Do 5fπ and 5gπ cross in Li²⁺ beside an antiproton?

An electron in ℝ³ has H = −½Δ − 3/r_A + 1/r_B in atomic units, with A and B fixed R apart. In ξ = (r_A+r_B)/R and η = (r_B−r_A)/R, the level 5fπ has axial angular momentum m = 1, one node in ξ and 2 nodes in η, and 5gπ has m = 1, no node in ξ and 3 nodes in η (the names are those of the united atom). Are their energies E(R) ever equal?

Bounds are rounded outwards (lower ones down, upper ones up). The column "apart by at least" and the percentage come from the printed bounds.

5fπ starts from charge 2's 5f as −2/25 + 0.0004571R². At large R, 5fπ becomes A's n = 5 parabolic state with n₁ = 1, n₂ = 2, at −9/50. There it is about −9/50 + 1/R + 5/(2R²).
5gπ starts from charge 2's 5g as −2/25 + 0.0002355R². At large R, 5gπ becomes A's n = 5 parabolic state with n₁ = 0, n₂ = 3, at −9/50. There it is about −9/50 + 1/R + 15/(2R²).
These series put 5gπ lower at small R and 5fπ lower at large R.

With E = −2p²/R², 2r_Ar_B(H−E) is the sum of X = −∂(ξ²−1)∂ + 1/(ξ²−1) + p²(ξ²−1) − 2Rξ on ξ > 1 and Y = −∂(1−η²)∂ + 1/(1−η²) + p²(1−η²) − 4Rη on |η| < 1. 5gπ pairs X's lowest eigenvalue α with Y's fourth β, and 5fπ the second with the third. As α + β grows with p and vanishes at the level, a level is above a trial energy exactly when its α + β > 0 there. On Laguerre and Legendre series, X and Y are diagonal plus a sum of squares. Dropping the squares beyond a cut gives exact floors under α and β, and zeroing the coefficients beyond it gives ceilings.
At R = 3 and p = 0.591, 5gπ has α ≤ −21.06 and β ≤ 20.97, so α + β ≤ −0.09; 5fπ has α ≥ −13.01 and β ≥ 13.07, so α + β ≥ 0.06. So 5gπ < −2(0.591/3)² < 5fπ.
At R = 5 and p = 0.98, 5gπ has α ≥ −22.0 and β ≥ 22.4, so α + β ≥ 0.4; 5fπ has α ≤ −13.9 and β ≤ 13.7, so α + β ≤ −0.2. So 5fπ < −2(0.98/5)² < 5gπ.
Hence they cross between 3 and 5. At 5, cuts at N Laguerre and L Legendre terms give:
N | L | 5fπ | 5gπ | apart by at least | time
3 | 5 | [−0.0911, −0.0694] | [−0.0838, −0.0682] | overlap | 20 ms
4 | 7 | [−0.07824, −0.07795] | [−0.07590, −0.07514] | 0.00205 | 20 ms
4 | 9 | [−0.07809, −0.07796] | [−0.07525, −0.07521] | 0.00271 | 20 ms
5 | 9 | [−0.07808, −0.07806] | [−0.07524, −0.07523] | 0.00282 | 20 ms

Bisecting [3, 5], with cuts that enclose each level to 1/30 of their difference before rounding:
R | 5gπ | 5fπ | lower | N, L (each the larger of the two levels')
4 | [−0.07661, −0.07660] | [−0.07706, −0.07705] | 5fπ | 5, 8
3.5 | [−0.07731, −0.07730] | [−0.07704, −0.07703] | 5gπ | 5, 8
3.8 | [−0.07689, −0.07688] | [−0.07701, −0.07700] | 5fπ | 5, 9
3.6 | [−0.07717, −0.07716] | [−0.07702, −0.07701] | 5gπ | 5, 8
3.7 | [−0.077027, −0.077026] | [−0.077008, −0.077006] | 5gπ | 6, 9
3.75 | [−0.076957, −0.076956] | [−0.077007, −0.077006] | 5fπ | 6, 9
3.72 | [−0.0769985, −0.0769982] | [−0.0770064, −0.0770062] | 5fπ | 6, 9
3.71 | [−0.0770125, −0.0770123] | [−0.0770066, −0.0770064] | 5gπ | 6, 9
A crossing lies in [3.71, 3.72], a range of 0.27%. The product RE falls as R grows, by the virial theorem, so the energy there is between 3.72×(−0.076999)/3.71 ≥ −0.07721 and 3.71×(−0.077012)/3.72 ≤ −0.07680, using long cuts for 5gπ's floor at 3.72 and its ceiling at 3.71.

There, uncertified, 5gπ has kinetic energy 0.0718, ⟨ξ⟩ = 6.31 and ⟨η⟩ = −0.14 in its eigenfunctions of X and Y, and 5fπ has 0.0769, 4.95 and −0.05, so the slopes differ by 0.0051/3.71 ≈ 0.0014. Both have m = 1, yet the non-crossing rule fails, because α is a further conserved quantity: about −21.4 for 5gπ and −13.4 for 5fπ.

Since RE falls, on a stretch [x, y] the difference 5gπ − 5fπ is at least (y × 5gπ's floor at y − x × 5fπ's ceiling at x)/y:
on [8.9, 10], (8.9×0.091 − 10×0.076)/10 ≥ 0.00499;
on [7.95, 8.9], (7.95×0.087 − 8.9×0.075)/8.9 ≥ 0.00271;
on [7.22, 7.95], (7.22×0.084 − 7.95×0.074)/7.95 ≥ 0.00228;
on [6.66, 7.22], (6.66×0.082 − 7.22×0.074)/7.22 ≥ 0.00163;
on [6.22, 6.66], (6.22×0.081 − 6.66×0.0738)/6.66 ≥ 0.00184;
on [5.87, 6.22], (5.87×0.08 − 6.22×0.074)/6.22 ≥ 0.00149;
on [5.59, 5.87], (5.59×0.0792 − 5.87×0.0743)/5.87 ≥ 0.00112;
on [5, 5.03], (5×0.078 − 5.03×0.0752)/5.03 ≥ 0.00233.
With 3 more such stretches, not shown, that excludes a crossing from 5 to 10.